LiHe⁴⁺ at a bond length of 1, lowest π state: finding a lower bound with a short, complete proof

An electron moves around two fixed nuclei on the z axis: A, of charge 3, at z = −0.5, and B, of charge 2, at z = 0.5. Its distances are a from A and b from B. E is the lowest level with angular momentum 1 about the z axis. In atomic units, without the constant Coulomb energy between A and B,
  H = −∇²/2 + V, with V = −3/a − 2/b.
A large variational calculation gives a computed E, which guides the searches but is not used in the proofs. The task is to prove a lower bound without a basis set, and to find an upper bound.

Use the prolate spheroidal coordinates λ = a + b and μ = a − b, and let p = λ² − μ², so that λ ≥ 1, −1 ≤ μ ≤ 1 and V = 2μ/p − 10λ/p. The lowest state is unique and has no nodes beyond those that its symmetry forces, so it is χ times a function of λ and μ, where χ = x + iy. As ∇²χ = 0, ∇²(χf) = χΔf, where Δf = ∇²f + 2∇χ·∇f/χ. Then
  |∇λ|² = 4(λ² − 1)/p, |∇μ|² = 4(1 − μ²)/p, ∇λ·∇μ = 0, Δλ = 16λ/p, Δμ = −16μ/p.

The local energy of φ = χ exp(−S) is
  W = Hφ/φ = V + ΔS/2 − |∇S|²/2.
For any state ψ of this form, integration by parts gives ⟨ψ|H − W|ψ⟩ = ∫|∇ψ − ψ∇φ/φ|²/2 ≥ 0, so E ≥ inf W (Barta's inequality). Here S must be finite inside the region. It may have cusps, but no kink across a surface, which would add a delta function to W. To be checked by hand, the proof must be short, so allow at most 25 terms in the numerator of W minus a constant, as one fraction in λ and μ. Limits are for ε → 0⁺. Proved bounds are rounded outwards, the window comes from the printed bounds, and its percentage is rounded up.

A beam search adds simple terms to S one at a time, within that limit, with constants sized from the variational calculation. At each step it keeps up to three forms of S, judged by their gap to the computed E and the length of the numerator, and in all it tries about 160. The steps below retrace the winning form, and show in hindsight that all but the last fall short of the final bound. Each new term is compared with others that are picked afterwards, from those that do clearly worse, or from the best few of those that are too long for the search.

Start with S = αλ + βμ, for which
  W = −2α²(λ² − 1)/p − 2β²(1 − μ²)/p + 2(4α − 5)λ/p + 2(1 − 4β)μ/p.
A search over simple configurations finds a few that bound inf W from above.
  At λ = 1 + ε, μ = 1 (at B), εW tends to C₁ = 4α − 4β − 4, which must not be negative.
  At λ = 3, μ = −1 (on the axis, 1.0 from A), W is W₁ = −2α² + 3α + β − 4.
So inf W ≤ W₁ + C₁/4 = −2α² + 4α − 5 = −3 − 2(α − 1)². Whatever the coefficients, that is at most −3.

Some candidates for a term γf, with all the coefficients optimized (computed):
  f | terms in the numerator | best γ | inf W
  μ² | 7 | −0.13 | −2.61
  ln(5 + λ² − μ²) | 22 | 0.74 | −2.84
  μ⁴/λ² | 15 | −0.37 | −2.80
The winning form has f = μ², for which Δf = 8(1 − 5μ²)/p, so that S = αλ + βμ + γμ² and
  W = 4γ(1 − μ²)/p − 2α²(λ² − 1)/p + 2(4α − 5)λ/p + 2(1 − 4β)μ/p − 16γμ²/p − 2(1 − μ²)(β + 2γμ)²/p.
A search over simple configurations finds a few that bound inf W from above.
  At λ = 2, μ = −1/3 (0.83 from A), W is W₁ = −54α²/35 − 16β²/35 + 64βγ/105 − 64γ²/315 + 144α/35 + 24β/35 + 16γ/35 − 186/35.
  At λ = 3, μ = 1 (on the axis, 1.0 from B), W is W₂ = −2α² + 3α − β − 2γ − 7/2.
  At λ = 3, μ = 0 (in the midplane), W is W₃ = −16α²/9 − 2β²/9 + 8α/3 + 4γ/9 − 10/3.
So inf W ≤ 19W₁/30 + 7W₂/30 + 2W₃/15 = −7942α²/4725 − 1508β²/4725 + 608βγ/1575 − 608γ²/4725 + 11533α/3150 + 211β/1050 − 557γ/4725 − 29149/6300, which is concave. Whatever the coefficients, that is at most −2.601.

Some candidates for a term δf, with all the coefficients optimized (computed):
  f | terms in the numerator | best δ | inf W
  ln(20 + λ² − μ²) | 28 | 0.45 | −2.584
  1/λ | 11 | 0.070 | −2.595
  λ/(3 + λ) | 27 | −0.54 | −2.578
  ln(1 + λ) | 12 | −0.23 | −2.579
The winning form has f = ln(1 + λ), for which Δf = (16λ/(1 + λ) − 4(λ² − 1)/(1 + λ)²)/p, so that S = αλ + βμ + γμ² + δ ln(1 + λ) and
  W = 4γ(1 − μ²)/p + 2(4α − 5)λ/p + 2(1 − 4β)μ/p − 16γμ²/p + 8δλ/(p(1 + λ)) − 2δ(λ² − 1)/(p(1 + λ)²) − 2(α + δ/(1 + λ))²(λ² − 1)/p − 2(1 − μ²)(β + 2γμ)²/p.
A search over simple configurations finds a few that bound inf W from above.
  At λ = 2, μ = −1/3 (0.83 from A), W is W₁ = −54α²/35 − 36αδ/35 − 16β²/35 + 64βγ/105 − 64γ²/315 − 6δ²/35 + 144α/35 + 24β/35 + 16γ/35 + 6δ/5 − 186/35.
  At λ = 2, μ = 1 (on the axis, 0.50 from B), W is W₂ = −2α² − 4αδ/3 − 2δ²/9 + 16α/3 − 8β/3 − 16γ/3 + 14δ/9 − 6.
  At λ = 7, μ = 1 (on the axis, 3.0 from B), W is W₃ = −2α² − αδ/2 − δ²/32 + 7α/6 − β/6 − γ/3 + 11δ/96 − 17/12.
So inf W ≤ 77W₁/107 + 2W₂/25 + 536W₃/2675 = −894α²/535 − 304αδ/321 − 176β²/535 + 704βγ/1605 − 704γ²/4815 − 2839δ²/19260 + 5812α/1605 + 132β/535 − 88γ/535 + 19471δ/19260 − 7364/1605, which is concave. Whatever the coefficients, that is at most −2.5757.

Some candidates for a term ηf, with all the coefficients optimized (computed):
  f | terms in the numerator | best η | inf W
  ln(2 − μ) | 20 | 0.19 | −2.5733
  ln(5 + λ + μ) | 28 | 0.093 | −2.5771
  μ⁵ | 22 | −0.0057 | −2.5752
  μ³ | 16 | −0.0086 | −2.5715
  μ²/(0.2 + μ²) | 36 | −0.0014 | −2.5781
  λ² | 14 | no gain (meaning under about 1% of what is left to gain)
  ln(0.1 + μ²) | 24 | −0.00082 | −2.5783
The winning form has f = μ³, for which Δf = 24(μ − 3μ³)/p, so that S = αλ + βμ + γμ² + δ ln(1 + λ) + ημ³ and
  W = 4γ(1 − μ²)/p + 2(4α − 5)λ/p + 2(1 − 4β)μ/p + 12ημ(1 − μ²)/p − 16γμ²/p − 24ημ³/p + 8δλ/(p(1 + λ)) − 2δ(λ² − 1)/(p(1 + λ)²) − 2(α + δ/(1 + λ))²(λ² − 1)/p − 2(1 − μ²)(β + 2γμ + 3ημ²)²/p.

Some candidates for a term ζf, with all the coefficients optimized (computed):
  f | terms in the numerator | best ζ | inf W
  1/λ² | 22 | 0.0049 | −2.5699
  ln(λ) | 18 | −0.030 | −2.5684
  μ⁵ | 22 | −0.00069 | −2.5713
  ln(5 + λ² − μ²) | 56 | 0.016 | −2.5680
  λμ² | 23 | no gain
  ln(λ² + μ²) | 52 | −0.0090 | −2.5701
The winning form has f = ln(λ), for which Δf = 4(1/λ² + 3)/p, so that S = αλ + βμ + γμ² + δ ln(1 + λ) + ημ³ + ζ ln(λ).
The optimum has α ≈ 1.13, β ≈ 0.271, γ ≈ −0.124, δ ≈ −0.188, η ≈ −0.00864 and ζ ≈ −0.0295. To leave room to round the coefficients, aim for E ≥ −2.5686. No short proof of that is found, nor of E ≥ −2.569, so settle for E ≥ −2.5697. The best bound proved along the way is E ≥ −2.569, with S = 1133λ/1000 + 271μ/1000 − 31μ²/250 − 93 ln(1 + λ)/500 − 9μ³/1000 − 3 ln(λ)/100, but its proof is not short enough to check by hand.

Round the coefficients to fractions one at a time, optimizing the rest again. Repeat with larger denominators, and keep the shortest proof found. With S = 1.133λ + 0.272μ − 0.124μ² − 0.186 ln(1 + λ) − 0.008μ³ − 0.03 ln(λ),
  p(V + 2.5697) = 2.5697λ² − 10λ + 2μ − 2.5697μ²
  pΔS/2 = 0.06(λ² − 1)/λ² − 0.24 + 9.064λ − 1.488λ/(1 + λ) + 0.372(λ² − 1)/(1 + λ)² − 0.496 − 2.272μ + 2.48μ² + 0.288μ³
  p|∇S|²/2 = 2(λ² − 1)(−0.03/λ + 1.133 − 0.186/(1 + λ))² + 2(1 − μ²)(0.272 − 0.248μ − 0.024μ²)²
The variables separate, as p(W + 2.5697) = F + G with
  F = 0.06(λ² − 1)/λ² − 0.24 − 0.936λ + 2.5697λ² − 1.488λ/(1 + λ) + 0.372(λ² − 1)/(1 + λ)² − 2(λ² − 1)(−0.03/λ + 1.133 − 0.186/(1 + λ))²
  G = −0.496 − 0.272μ − 0.0897μ² + 0.288μ³ − 2(1 − μ²)(0.272 − 0.248μ − 0.024μ²)²
Numerically, F is lowest near λ = 1.00, at 0.64970, and G near μ = 0.45, at −0.64891. As p > 0, it is enough to prove F ≥ 0.6493 and G ≥ −0.6493.
Clearing the denominators of F,
  N = 500000λ²(1 + λ)(F − 0.6493) = −29100 − 85920λ + 227279λ² − 135637λ³ + 22617λ⁴ + 1161λ⁵
Put λ = 1 + w, with w ≥ 0. Then
  N = 400 + 58000w − 32320w² − 33559w³ + 28422w⁴ + 1161w⁵
Rounding each coefficient down gives N ≥ 100Q, where
  Q = 4 + 580w − 330w² − 340w³ + 280w⁴ + 11w⁵
    Its terms come closest to cancelling near w = 1.3, so try simple squares, including some that are small there, and choose among them by linear programming:
    = 27w(4 − 3w)² + 10w²(1 − w)²(30 + w) + 4 + 148w + 18w² + 7w³ + w⁵
Clearing the denominators of G,
  M = 250000(0.6493 + G) = 1333 − 544μ − 9657μ² − 1408μ³ + 23936μ⁴ + 5952μ⁵ + 288μ⁶
Put μ = 1 − 2v, with 0 ≤ v ≤ 1. Then
  M = 19900 − 206300v + 774300v² − 1276928v³ + 928256v⁴ − 245760v⁵ + 18432v⁶
    Its terms come closest to cancelling near v = 0.74, so try simple squares, including some that are small there, and choose among them by linear programming:
    = 191(1 − v)(6 − 31v + 33v²)² + (1251 + 76v²)(9 − 45v + 44v²)²/8 + 292(1 − 3v)² + (1 − v³)(40 + 40v + 141v²) + 205/8 + 15v/4 + 113v²/8 + 25v³ + 15v⁴/2 + 40v⁶
In the final forms, every term is a product of squares and of factors that are nonnegative in the allowed ranges, so W ≥ −2.5697 everywhere, and E ≥ −2.5697.

For an upper bound, try ψ = χP exp(−S), with S = αλ and P a polynomial. With the parameters optimized (computed), a constant polynomial gives −2.53887. Add up to three more terms, one at a time, for as long as each closes at least 5% of the gap to the computed E and leaves the working short.
For the first of them, 10 candidates are tried. The best, and a few of those that do clearly worse, would give:
  μ: −2.56134
  λμ²: −2.54153
  λ: −2.53937
  μ⁴: −2.54125
Keep μ.
The other nine are tried for the next term, and are listed in the same way:
  μ⁴: −2.56487
  μ³: −2.56137
  λ: −2.56139
  μ²: −2.56610
  λμ²: −2.56528
Keep μ².
The other eight are tried for the next term, and are listed in the same way:
  λ²μ²: −2.56612
  μ⁴: −2.56610
  λμ²: −2.56610
  λ²: −2.56643
  λ³: −2.56640
Keep λ².

Take S = 25λ/24 and P = 191 − 53μ + 31μ² − λ². By the variational principle E ≤ ⟨WP² + |∇P|²/2⟩/⟨P²⟩, where ⟨X⟩ is the mean of X with weight |χ|² exp(−2S). Here
  W = V + ΔS/2 − |∇S|²/2 = (625 − 480λ + 576μ − 625λ²)/(288p)
  P² = 36481 − 20246μ − 382λ² + 14651μ² + 106λ²μ − 3286μ³ + λ⁴ − 62λ²μ² + 961μ⁴
  |∇P|²/2 = 2(2809 − 6572μ − 4λ² + 1035μ² + 6572μ³ + 4λ⁴ − 3844μ⁴)/p
The volume element times |χ|² is proportional to (1 − μ²)(λ² − 1)(λ² − μ²), with μ from −1 to 1 and λ from 1 to ∞. Every integrand is then a polynomial times exp(−kλ), and the integrals Aₙ of λⁿ exp(−kλ) obey Aₙ = A₀ + nAₙ₋₁/k.
With the exact means, ⟨P²⟩ ≈ 36088.76 and ⟨WP² + |∇P|²/2⟩ ≈ −92618.78, which proves E ≤ −2.56641.

Together, −2.5697 ≤ E ≤ −2.56641, a window of 0.00329. The continuum for this symmetry starts at 0, so the state is bound, and the window is at most 0.13% of its binding energy.